A lower bound worked in full for ClAlN with N–Al–Cl at 135°, (3e, 3o)

The model geometry is linear, with these bond lengths in Å: Al–N 1.74; Al–Cl 2.08. From there the angle N–Al–Cl is set to 135°. H is the Coulomb Hamiltonian of 3 electrons in the 3 natural orbitals of a ²A′ CASSCF/cc-pVDZ solution, with 17 inner orbitals (14 a′, 3 a″) kept full.

Orbitals (Cs labels; main atomic weights):
1 (a″): π(Al–N); N 2p 73%, Al 3p 24%
2 (a′): N 2p
3 (a″): π*(Al–N); Al 3p 61%, N 2p 26%, non-valence 10%

With E_pq = Σ_σ a†_pσ a_qσ, and leaving out the constant energy of the nuclei and inner orbitals, H = Σ h_pq E_pq + ½ Σ (pq|rs)(E_pq E_rs − δ_qr E_ps). The integrals below, rounded to whole millihartrees (mEh), define this finite model, whose lower bounds say nothing about the continuum. Those not related to them by permutation symmetry are zero.
h₁₁ = −1320, h₂₂ = −1425, h₃₃ = −855, h₁₃ = 316
(11|11) = 492, (22|22) = 616, (33|33) = 398, (11|22) = 495, (11|33) = 422, (22|33) = 423
(12|12) = 25, (13|13) = 132, (23|23) = 14
(11|13) = −144, (12|23) = −13, (13|22) = −168, (13|33) = −101

Enclose its lowest doublet energy E by a trial state and a certificate short enough to check.

Energy bounds are rounded outwards (lower ones down, upper ones up), and floors on eigenvalues and the certificate's constant are rounded down. Gaps come from the printed energies.

The determinant Φ with occupations |210⟩ has E₀ = 2h₁₁ + h₂₂ + (11|11) + 2(11|22) − (12|12) = −2608. These orthogonal functions have its spin:
E₃₁²Φ/2, with coupling to Φ (13|13) = 132, lies −2h₁₁ + 2h₃₃ − (11|11) + (33|33) − 2(11|22) + 2(22|33) + (12|12) − (23|23) = 703 above it
E₂₁E₃₂Φ, with squared norm 2 and coupling to Φ −h₁₃ − (11|13) + 2(12|23) − (13|22) = −30
On Φ and these, H − E₀ has the lower triangle [0; 132, 703; −30, −34, 600]. The coefficients 1, −0.18, 0.04 give E ≤ −2608 − 25.6932/1.0356 ≤ −2632.80. Full CI, which is numerically exact, gives E ≤ −2633.283, so the correlation energy E₀ − E is 25.283 mEh.

On 3 electrons, H is a sum over pairs of K = (h + h′)/2 + v, where h and h′ act on the pair's two electrons and v is their repulsion. A doublet has on average 1.5 singlet and 1.5 triplet pairs. Each costs at least K's lowest eigenvalue for its spin (the D condition). The normalized pair 11 has 2×(−1320)/2 + 492 = −828.0, and 12 has (−1320 − 1425)/2 + 495 ± 25. Here are K's blocks, as rounded lower triangles, each with a floor on its eigenvalues that was proved by exact elimination.
Singlet 11, 13, 22, 33: [−828.0; 19.8, −533.5; 25.0, −18.4, −809.0; 132.0, 80.6, 14.0, −457.0] ≥ −876.0
Singlet 12, 23: [−852.5; −23.0, −703.0] ≥ −856.0
Triplet 12, 23: [−902.5; −3.0, −731.0] ≥ −902.6
Triplet 13: −797.5
So E ≥ −1.5×876.0 − 1.5×902.6 = −2667.9, a gap of 137% of the correlation energy.

Holes give the Q condition. The full shell has the Fock elements F₁₁ = −1320 + 492 + 2×495 − 25 + 2×422 − 132 = 849, F₂₂ = −1425 + 616 + 2×495 − 25 + 2×423 − 14 = 988, F₃₃ = −855 + 398 + 2×422 − 132 + 2×423 − 14 = 1087 and F₁₃ = −252, and the energy tr(h + F) = −676. Its 3 holes have −F for h and the same repulsion, and form 1.5 singlet and 1.5 triplet pairs.
Singlet 11, 13, 22, 33: [−357.0; −25.5, −414.0; 25.0, −18.4, −372.0; 132.0, 35.4, 14.0, −689.0] ≥ −740.6
Singlet 12, 23: [−398.5; −55.0, −600.5] ≥ −614.6
Triplet 12, 23: [−448.5; 29.0, −628.5] ≥ −633.1
Triplet 13: −678.0
So E ≥ −676 − 1.5×740.6 − 1.5×678.0 = −2803.9, a gap of 675%.

Subtracting squares first does better. Let γ_pq = ⟨E_pq⟩ and Γ_pq,rs = Σ_στ ⟨a†_pσ a†_qτ a_sτ a_rσ⟩ = Γ_qp,sr = Γ_rs,pq in a real state, so that ⟨H⟩ = Σ h_pq γ_pq + ½ Σ (pr|qs) Γ_pq,rs. ‖B‖² is ⟨B†B⟩ summed over any spin components, P†_pq = a†_p↑a†_q↓ + a†_q↑a†_p↓ (one term if p = q), and σ_pq = a†_p σ a_q with Pauli's matrices.
s₁ = ‖σ₁₃ − 0.18σ₃₁ + 0.06σ₂₂ − 0.02σ₁₁‖² = 0.0984γ₁₁ + 0.0108γ₂₂ + 3γ₃₃ − 0.12γ₁₃ − 0.0012Γ₁₁,₁₁ + 0.0024Γ₁₂,₁₂ + 0.0048Γ₁₂,₂₁ − 2.0648Γ₁₃,₁₃ − 1.0324Γ₁₃,₃₁ − 0.0108Γ₂₂,₂₂ + 0.0984Γ₁₁,₁₃ + 1.08Γ₁₁,₃₃ − 0.1968Γ₁₂,₂₃ − 0.0984Γ₁₂,₃₂
s₂ = ‖P†₂₂ + 0.25P†₁₁ + 0.05P†₃₃‖² = 1.065 − 0.0625γ₁₁ − γ₂₂ − 0.0025γ₃₃ + 0.03125Γ₁₁,₁₁ + 0.5Γ₂₂,₂₂ + 0.00125Γ₃₃,₃₃ + 0.25Γ₁₁,₂₂ + 0.0125Γ₁₁,₃₃ + 0.05Γ₂₂,₃₃
s₃ = ‖P†₁₂ − 0.12P†₂₃‖² = 2.0288 − γ₁₁ − 1.0144γ₂₂ − 0.0144γ₃₃ + 0.24γ₁₃ + Γ₁₂,₁₂ + Γ₁₂,₂₁ + 0.0144Γ₂₃,₂₃ + 0.0144Γ₂₃,₃₂ − 0.24Γ₁₂,₂₃ − 0.24Γ₁₂,₃₂
s₄ = ‖σ₁₁ + 0.02σ₁₃ − 0.01σ₂₂‖² = 3γ₁₁ + 0.0003γ₂₂ + 0.0012γ₃₃ + 0.12γ₁₃ − 3Γ₁₁,₁₁ + 0.02Γ₁₂,₁₂ + 0.04Γ₁₂,₂₁ − 0.0008Γ₁₃,₁₃ − 0.0004Γ₁₃,₃₁ − 0.0003Γ₂₂,₂₂ − 0.12Γ₁₁,₁₃ + 0.0008Γ₁₂,₂₃ + 0.0004Γ₁₂,₃₂

In ⟨H⟩ − 112.5s₁ − 82.4s₂ − 11.8s₃ − 0.5s₄, these coefficients change:
constant: −1.065×82.4 − 2.0288×11.8 ≥ −111.7
γ₁₁: −1320 − 0.0984×112.5 + 0.0625×82.4 + 11.8 − 3×0.5 = −1315.62
γ₂₂: −1425 − 0.0108×112.5 + 82.4 + 1.0144×11.8 − 0.0003×0.5 ≈ −1331.85
γ₃₃: −855 − 3×112.5 + 0.0025×82.4 + 0.0144×11.8 − 0.0012×0.5 ≈ −1192.12
γ₁₃: 632 + 0.12×112.5 − 0.24×11.8 − 0.12×0.5 ≈ 642.61
Γ₁₁,₁₁: 246 + 0.0012×112.5 − 0.03125×82.4 + 3×0.5 = 245.06
Γ₁₂,₁₂: 495 − 0.0024×112.5 − 11.8 − 0.02×0.5 = 482.92
Γ₁₂,₂₁: 25 − 0.0048×112.5 − 11.8 − 0.04×0.5 = 12.64
Γ₁₃,₁₃: 422 + 2.0648×112.5 + 0.0008×0.5 ≈ 654.29
Γ₁₃,₃₁: 132 + 1.0324×112.5 + 0.0004×0.5 ≈ 248.15
Γ₂₂,₂₂: 308 + 0.0108×112.5 − 0.5×82.4 + 0.0003×0.5 ≈ 268.02
Γ₂₃,₂₃: 423 − 0.0144×11.8 ≈ 422.83
Γ₂₃,₃₂: 14 − 0.0144×11.8 ≈ 13.83
Γ₃₃,₃₃: 199 − 0.00125×82.4 ≈ 198.9
Γ₁₁,₁₃: −288 − 0.0984×112.5 + 0.12×0.5 = −299.01
Γ₁₁,₂₂: 25 − 0.25×82.4 = 4.4
Γ₁₁,₃₃: 132 − 1.08×112.5 − 0.0125×82.4 = 9.47
Γ₁₂,₂₃: −26 + 0.1968×112.5 + 0.24×11.8 − 0.0008×0.5 ≈ −1.03
Γ₁₂,₃₂: −336 + 0.0984×112.5 + 0.24×11.8 − 0.0004×0.5 ≈ −322.1
Γ₂₂,₃₃: 14 − 0.05×82.4 = 9.88
Sharing each, unrounded, among its equal moments gives new integrals, and a new K.
Singlet 11, 13, 22, 33: [−825.50; 15.76, −351.44; 4.40, −18.38, −795.81; 9.47, 84.36, 9.88, −794.33] ≥ −828.37
Singlet 12, 23: [−828.17; −0.91, −825.32] ≥ −828.44
Triplet 12, 23: [−853.45; −0.12, −852.98] ≥ −853.49
Triplet 13: at least −847.73
So E ≥ −111.7 − 1.5×828.44 − 1.5×853.49 ≥ −2634.60, a gap of 5.2%, and with the short trial state −2634.60 ≤ E ≤ −2632.80.

What each square buys, with the weights optimized afresh each time:
square | E ≥ with those up to it | E ≥ with all but it
s₁ | −2648.4 | −2654.2
s₂ | −2642.4 | −2648.4
s₃ | −2634.6 | −2637.2
s₄ | −2634.5 | −2634.6

A semidefinite program over all squares of aa, a†a† and a†a (DQG) certifies −2633.763 (a gap of 1.9%, in 0.05 s). Adding T1 and T2′, the sums of two squares of cubic operators whose three-electron terms cancel, gives −2633.284 (exact but for rounding).